Laser alignment of TeCl₂ at 10 GW/cm²

Treat TeCl₂ as a rigid rotor with polarizabilities 13.19, 10.2 and 8.17 Å³ along its principal axes of inertia a, b and c (B3LYP/def2-TZVPPD), in a linearly polarized, nonresonant laser. With no angular momentum about the polarization, a state is a function of the polarization's direction n = (x, y, z) in that frame. In GHz, with L = −i n×∇ on the unit sphere, rounded rotational constants, a coupling of 0.3163 per Å³·GW/cm² and an isotropic shift dropped,

H = 4.87 L_x² + 2.23 L_y² + 1.53 L_z² − 15.9x² − 6.4y².

Ignoring nuclear spin, bound the ground level E, the distance δ to the lowest level that is odd under n → −n, and the alignment ⟨x²⟩. All claims are about this model, not about experiment.

Bounds, including derived ones, are rounded outwards (lower ones down, upper ones up). Percentages come from the printed numbers.

Write X = x², Y = y² and Z = z², so that X + Y + Z = 1. Since ‖(iL_x − w·yz)ψ‖² ≥ 0, L_x² ≥ w(Z − Y) − w²YZ for any real w, and cyclically for the other axes. The choices w = (−0.286, 1.96, −1.855) give

4.87 L_x² ≥ −1.39282(Z − Y) − 0.39834652YZ,
2.23 L_y² ≥ 4.3708(X − Z) − 8.566768ZX,
1.53 L_z² ≥ −2.83815(Y − X) − 5.26476825XY,

so H ≥ U ≈ −8.6911X − 7.8453Y − 5.7636Z − 0.3983YZ − 8.5668ZX − 5.2648XY. A quadratic on a triangle is lowest at a corner, or at a stationary point of an edge or of the inside. The corners give −8.6911, −7.8453 and −5.7636, and the stationary points −9.6191 at (0.671, 0, 0.329) and −9.6183 at (0.58, 0.42, 0). Hence E ≥ −9.620, where the potential alone gives −15.9.

The table shows what each square is worth, with the other w's optimized again. If the w's add to zero, U is the local energy of the exponential of a quadratic form, as in Barta's method. Slack is the distance to the best upper bound below, −8.88810993, relative to the zero-point energy 7.01.

choice | bound | slack
all three free | −9.620 | 10%
sum zero: (−0.217, 2, −1.783) | −9.631 | 11%
without 4.87 L_x² | −9.695 | 12%
without 2.23 L_y² | −11.55 | 38%
without 1.53 L_z² | −10.75 | 27%

Here the third free parameter gains almost nothing over Barta's form.

From above, a constant has energy −22.3/3, so E ≤ −7.433, too high by 21% of the zero-point energy. To converge, keep the spherical harmonics of one parity up to degree J (Ritz's upper bound), and among the rest replace the potential by −15.9. That lowers H and leaves only degree J + 2 coupled, while higher degrees lie above 1.53(J + 4)(J + 5) − 15.9.

J (even, odd) | E | odd level | δ | time
0, 1 | [−10.1, −7.4] | [−7.84, −7.05] | [−0.5, 3.1] | 10 ms
2, 3 | [−8.896, −8.853] | [−7.6121, −7.6064] | [1.240, 1.290] | 10 ms
4, 5 | [−8.88813, −8.88798] | [−7.6114395, −7.6114295] | [1.27654, 1.27671] | 10 ms
6, 7 | [−8.88811007, −8.88810993] | [−7.6114388081, −7.6114388018] | [1.27667, 1.27668] | 20 ms

This passes the three squares at J = 2. Without the laser δ would be 3.76, so it is now 0.34 of that. E is concave in the coefficient 15.9 of −x², with slope −⟨x²⟩. It is at least −8.77729 at 15.7 and −8.99962 at 16.1, and at most −8.8881 midway. So (−8.77729 + 8.8881)/0.2 ≤ ⟨x²⟩ ≤ (−8.8881 + 8.99962)/0.2, and the a axis of TeCl₂ has 0.5540 ≤ ⟨x²⟩ ≤ 0.5576. The last Ritz state has means (0.556, 0.233, 0.211) for (X, Y, Z), uncertified.

Gaps and ratios use the printed bounds unless stated. Intermediate decimals and uncertified values are each rounded from full precision.